Heat-bath dynamics of the paths of a 4-state Markov chain

A doubly infinite sequence of the letters a, b, c, d is a stationary Markov chain, whose transition matrix is [[1,0,1,1], [2,0,0,1], [1,1,1,0], [0,1,1,1]]/3. At rate 1 each site is redrawn given all the others. Bound the generator's gap Δ in equilibrium.

All bounds are rounded outwards (lower ones down, upper ones up). The percentage width comes from the printed bounds, as does the percentage after “at least”, which is rounded down.

Minus the generator is H = Σhᵢ, with projectors hᵢ = 1 − (conditional average over site i). In each context, with a dot for that site, the odds of a:b:c:d are
1:0:1:0 in a·a c·c
0:0:1:1 in a·b d·b d·c
1:0:1:1 in a·c
1:0:0:1 in a·d
2:0:0:1 in b·c b·d
1:2:1:0 in c·a
1:1:0:0 in c·d
0:2:1:0 in d·a
0:1:0:1 in d·d
Elsewhere its value is forced.
The moves connect all fillings of 2 or more sites, so only constants are invariant.

Path coupling gives Δ ≥ κ if a one-site difference between two copies always heals faster, by κ, than it spreads. The same update rule extends to forbidden configurations, so the copies may pass through those. The difference heals at rate 1, and spreads at the total variation by which it shifts a neighbour's law. When the site beyond is a, b, c, d, that is:
difference | left | right | worst total
a/b | 1/2, 1, 3/4, 2/3 | 1/2, 1/2, 1/3, 1/6 | 3/2
a/c | 1/3, 1/3, 1/2, 2/3 | 1/2, 1/2, 1/3, 1/2 | 7/6
a/d | 1/2, 1/3, 1/4, 1/2 | 2/3, 0, 1/3, 1/2 | 7/6
b/c | 1/3, 2/3, 1/2, 0 | 3/4, 1, 1/2, 1/2 | 5/3
b/d | 1/2, 2/3, 1, 1/2 | 1, 1/2, 2/3, 2/3 | 2
c/d | 1/3, 0, 1/2, 1/2 | 1/4, 1/2, 1/2, 1/2 | 1
So κ = 1 − 2 = −1, which fails.

H² is H plus anticommutators, and only nearby ones can be negative. They obey {hᵢ,hⱼ} ≥ −c(hᵢ + hⱼ), with c the largest canonical correlation below 1 between the two sites, given the rest. The leading cases, one for each nonzero value:
context | joint weights | c²
a··a | [[1,0,1,0], [0,0,0,0], [1,2,1,0], [0,2,1,0]] | 144x² − 46x + 1 = 0, x = (23 + √385)/144
a··b | [[0,0,1,1], [0,0,0,0], [0,0,1,0], [0,0,1,1]] | 1/6
a··c | [[1,0,1,1], [0,0,0,0], [1,0,1,0], [0,0,1,1]] | (36x − 1)(4x − 1) = 0, x = 1/4
b··a | [[2,0,2,0], [0,0,0,0], [0,0,0,0], [0,2,1,0]] | 11/18
b··d | [[2,0,0,2], [0,0,0,0], [0,0,0,0], [0,1,0,1]] | 1/2
c··a | [[1,0,1,0], [2,0,0,0], [1,2,1,0], [0,0,0,0]] | 16x² − 9x + 1 = 0, x = (9 + √17)/32
c··c | [[1,0,1,1], [2,0,0,1], [1,0,1,0], [0,0,0,0]] | 72x² − 21x + 1 = 0, x = (7 + √17)/48
c··d | [[1,0,0,1], [2,0,0,1], [1,1,0,0], [0,0,0,0]] | 96x² − 48x + 1 = 0, x = (6 + √30)/24
d··a | [[0,0,0,0], [2,0,0,0], [1,2,1,0], [0,2,1,0]] | 5/8
d··c | [[0,0,0,0], [2,0,0,1], [1,0,1,0], [0,0,1,1]] | 144x² − 76x + 9 = 0, x = (19 + √37)/72
So c ≤ 0.791: H² ≥ (1 − 2c)H has coefficient −0.582 and fails.

The transfer matrix on a, b, c, d is [[1,0,1,1], [2,0,0,1], [1,1,1,0], [0,1,1,1]]/3. From (x − 1)(27x³ + 3x − 1) = 0 its top eigenvalue is 1, with left vector (9, 5, 8, 7) and right (1, 1, 1, 1). So P(aa) = 3/29, P(ac) = 3/29, P(ad) = 3/29, P(ba) = 10/87, P(bd) = 5/87, P(ca) = 8/87, P(cb) = 8/87, P(cc) = 8/87, P(db) = 7/87, P(dc) = 7/87, P(dd) = 7/87.

Upper bounds. A test function Σₓe^(ikx)uₓ gives Δ ≤ f/S, its Dirichlet form over its variance, per site. Below, [w] is 1 where the string w occurs and 0 elsewhere. For u = [b] at k = 2π/3, f sums probability × rate × |change|² over one direction of each move that contributes: c(b→a)a 16/261 × 1/4 × 1; c(b→a)d 8/261 × 1/2 × 1; c(c→b)a 8/261 × 1/2 × 1; d(c→b)a 7/261 × 2/3 × 1; d(d→b)d 7/261 × 1/2 × 1. S is the Fourier sum of the covariances at all distances. The best few distinct bounds from each length of string, with k the best multiple of π/2 or π/3 for each u:
u | mean | covariance at distance 0, 1, … | k | S | f | Δ ≤
[b] | 5/29 | 120/841, −25/841, −80/7569 | 2π/3 | 0.202 | 121/1566 | 0.383
[a] − [b] | 4/29 | 390/841, −77/2523, −289/7569 | 2π/3 | 0.5745 | 431/1566 | 0.480
[a] − [c] | 1/29 | 492/841, −1/841, −734/7569 | π/2 | 462/577 | 298/783 | 0.476
[b] − [d] | −2/29 | 344/841, −157/2523, −326/7569 | 2π/3 | 0.561 | 178/783 | 0.406
[ba] | 10/87 | 770/7569, −100/7569, −100/7569 | 2π/3 | 0.1356 | 2/27 | 0.547
[db] | 7/87 | 560/7569, −49/7569, 56/22707 | π | 700/8091 | 97/1566 | 0.716
Optimizing u on 2, 3, 4, 5 sites (7, 20, 56, 157 parameters, 0.1 s) gives Δ ≤ 0.233, 0.214, 0.2114, 0.2111 at k = 29π/48.

Lower bounds. Let εₘ be the least nonzero level of m consecutive terms with the worst fixed boundary. Terms more than 1 apart commute, so their products are ≥ 0, and ‖h‖ ≤ 1. Squaring the block and adding its translates, as Knabe did, then gives Δ ≥ (mεₘ − 1)/(m − 1). Gosset and Mozgunov's weights j(m + 1 − j) on the terms give (35/32)(ε₅ − 1/7) at m = 5. A semidefinite program also finds a γ for which H² − γH splits into positive m-term pieces and positive distant products, so Δ ≥ γ.
m | largest matrix | εₘ ≥ | that boundary | Knabe | Gosset–Mozgunov | unknowns in the program | γ | seconds
2 | 7 | 0.2094 | d…a | none | none | 17 | fails (≈ −0.22) | 0.03
3 | 20 | 0.2185 | b…a | none | none | 203 | 0.156 | 0.09
4 | 57 | 0.2199 | d…a | none | 0.0236 | 1814 | 0.2023 | 2
5 | 159 | 0.2203 | d…a | 0.0253 | 0.0847 | – | not run | 0.1

So 0.2023 ≤ Δ ≤ 0.2111, a width of 4.2% of the upper bound. The level ε₅ exceeds Δ by at least 4.3%.